Seven quantum particles joined as a network of 11 bonds: bounds from springs

Seven distinguishable particles of mass 1 move in the three-dimensional continuum at zero total momentum. They are bonded along 12, 14, 15, 16, 23, 26, 27, 34, 36, 45, 46, and H = Σpᵢ²/2mᵢ + Σ_bonds v(r), with ħ = 1. Bound the ground-state energy E for v = −1/r and v = r⁶.

Bounds are rounded outwards (lower ones down, upper ones up), and the constants in their formulas in the safe direction. Percentages come from the printed numbers.

If the kinetic energy is at least Σap², with each p conjugate to its bond, then E is at least the sum of the lowest levels e(a) of ap² + v. The naive split divides each particle's 1/2m equally among its bonds. Any springs kr²/2 on the bonds give a split that wastes nothing: if their ground state has ⟨r²⟩ = (3/2)D on a bond, then a = kD²/2 and p = Σₗ⟨rₗ·r⟩pₗ/⟨r²⟩ (optimized Hall–Post). In the tables D, a and e are rounded down in turn, and sums count each bond of a row. For k = 1 the normal modes' z = ω² solve z⁶ − 22z⁵ + 192z⁴ − 840z³ + 1906z² − 2064z + 798 = 0, and are 0.832, 1.90, 3.68, 4.38, 5.32, 5.89, so Σω = ΣD ≈ 11.0.
bonds | naive a | D | a
12 | 1/8 + 1/8 = 1/4 | 0.96487 | 0.46548
14 | 1/8 + 1/8 = 1/4 | 0.91071 | 0.41469
15 | 1/8 + 1/4 = 3/8 | 1.06834 | 0.57067
16 | 1/8 + 1/8 = 1/4 | 0.92111 | 0.42422
23 | 1/8 + 1/6 = 7/24 | 0.99454 | 0.49455
26 | 1/8 + 1/8 = 1/4 | 0.93219 | 0.43448
27 | 1/8 + 1/2 = 5/8 | 1.30311 | 0.84904
34 | 1/6 + 1/8 = 7/24 | 0.99189 | 0.49192
36 | 1/6 + 1/8 = 7/24 | 0.95817 | 0.45904
45 | 1/8 + 1/4 = 3/8 | 1.06938 | 0.57178
46 | 1/8 + 1/8 = 1/4 | 0.92035 | 0.42352

For v = −1/r, scaling gives e(a) = −0.25/a. The best springs obey k ∝ 1/D^(3/2), solved by iteration (0.06 s) and rounded.
bond | naive e | e at k = 1 | tuned k | D | a | e
12 | −1.0000 | −0.5371 | 0.86 | 1.0491 | 0.4732 | −0.5284
14 | −1.0000 | −0.6029 | 0.97 | 0.9693 | 0.4556 | −0.5488
15 | −0.6667 | −0.4381 | 0.62 | 1.3041 | 0.5272 | −0.4743
16 | −1.0000 | −0.5894 | 1 | 0.9502 | 0.4514 | −0.5539
23 | −0.8572 | −0.5056 | 0.8 | 1.1002 | 0.4841 | −0.5165
26 | −1.0000 | −0.5755 | 0.93 | 0.9952 | 0.4605 | −0.5429
27 | −0.4000 | −0.2945 | 0.21 | 2.6888 | 0.7591 | −0.3294
34 | −0.8572 | −0.5083 | 0.84 | 1.0678 | 0.4788 | −0.5222
36 | −0.8572 | −0.5447 | 0.91 | 1.0117 | 0.4657 | −0.5369
45 | −0.6667 | −0.4373 | 0.62 | 1.3052 | 0.5280 | −0.4735
46 | −1.0000 | −0.5903 | 1 | 0.9513 | 0.4524 | −0.5527
Summing over bonds gives E ≥ −9.3050 (naive), −5.6237 (k = 1) and −5.5795 (tuned k). Parabolas α + 0.12 kr²/2 that touch v lie above it, so envelope theory gives Σα + (3/2)Σω ≤ −7.4413 + 14.3252 × √0.12, and E ≤ −2.4789. A Gaussian with variances sD has ⟨H⟩ ≤ 3.5813/s − 8.2353/√s, so E ≤ −4.7343 at s = 0.756. Write it as exp(−ρ²/4s). Any function of this hyperradius ρ sees at most −0.79585∇² − 33.459/ρ in 18 dimensions, the operator that reproduces those terms, so E ≤ −4.8673.
Thus −5.5795 ≤ E ≤ −4.8673. Relative to the best upper bound, the three splits fall short by 91%, 16% and 15%, and the envelope misses by 49%. Tuning the springs closes 6% of the gap left at k = 1.

For v = r⁶, scaling gives e(a) ≥ 4.33859 a^(3/4). The best springs obey k ∝ D², solved by iteration (0.06 s) and rounded.
bond | naive e | e at k = 1 | tuned k | D | a | e
12 | 1.533 | 2.4449 | 0.73 | 1.12706 | 0.46364 | 2.4377
14 | 1.533 | 2.2420 | 0.67 | 1.07484 | 0.38701 | 2.1288
15 | 2.079 | 2.8486 | 0.82 | 1.19909 | 0.58950 | 2.9188
16 | 1.533 | 2.2805 | 0.69 | 1.09683 | 0.41504 | 2.2434
23 | 1.721 | 2.5586 | 0.76 | 1.14709 | 0.50000 | 2.5797
26 | 1.533 | 2.3218 | 0.7 | 1.09705 | 0.42123 | 2.2684
27 | 3.049 | 3.8374 | 1 | 1.31803 | 0.86860 | 3.9035
34 | 1.721 | 2.5484 | 0.76 | 1.15050 | 0.50298 | 2.5912
36 | 1.721 | 2.4195 | 0.73 | 1.12218 | 0.45964 | 2.4219
45 | 2.079 | 2.8527 | 0.82 | 1.19958 | 0.58998 | 2.9206
46 | 1.533 | 2.2777 | 0.69 | 1.09253 | 0.41179 | 2.2302
Summing over bonds gives E ≥ 20.035 (naive), 28.6321 (k = 1) and 28.6442 (tuned k). Parabolas α + 4.84 kr²/2 that touch v lie below it, so envelope theory gives Σα + (3/2)Σω ≥ −10.633 + 14.507 × √4.84, and E ≥ 21.282. A Gaussian with variances sD has ⟨H⟩ ≤ 3.6270/s + 1764.3 s³, so E ≤ 29.890 at s = 0.162. Functions of its hyperradius see at most −0.80600∇² + 0.22277 ρ⁶ in 18 dimensions, so E ≤ 29.529.
Thus 28.6442 ≤ E ≤ 29.529. Relative to the best upper bound, the three splits fall short by 32%, 3.0% and 3.0%, and the envelope misses by 28%. Tuning the springs closes 1% of the gap left at k = 1.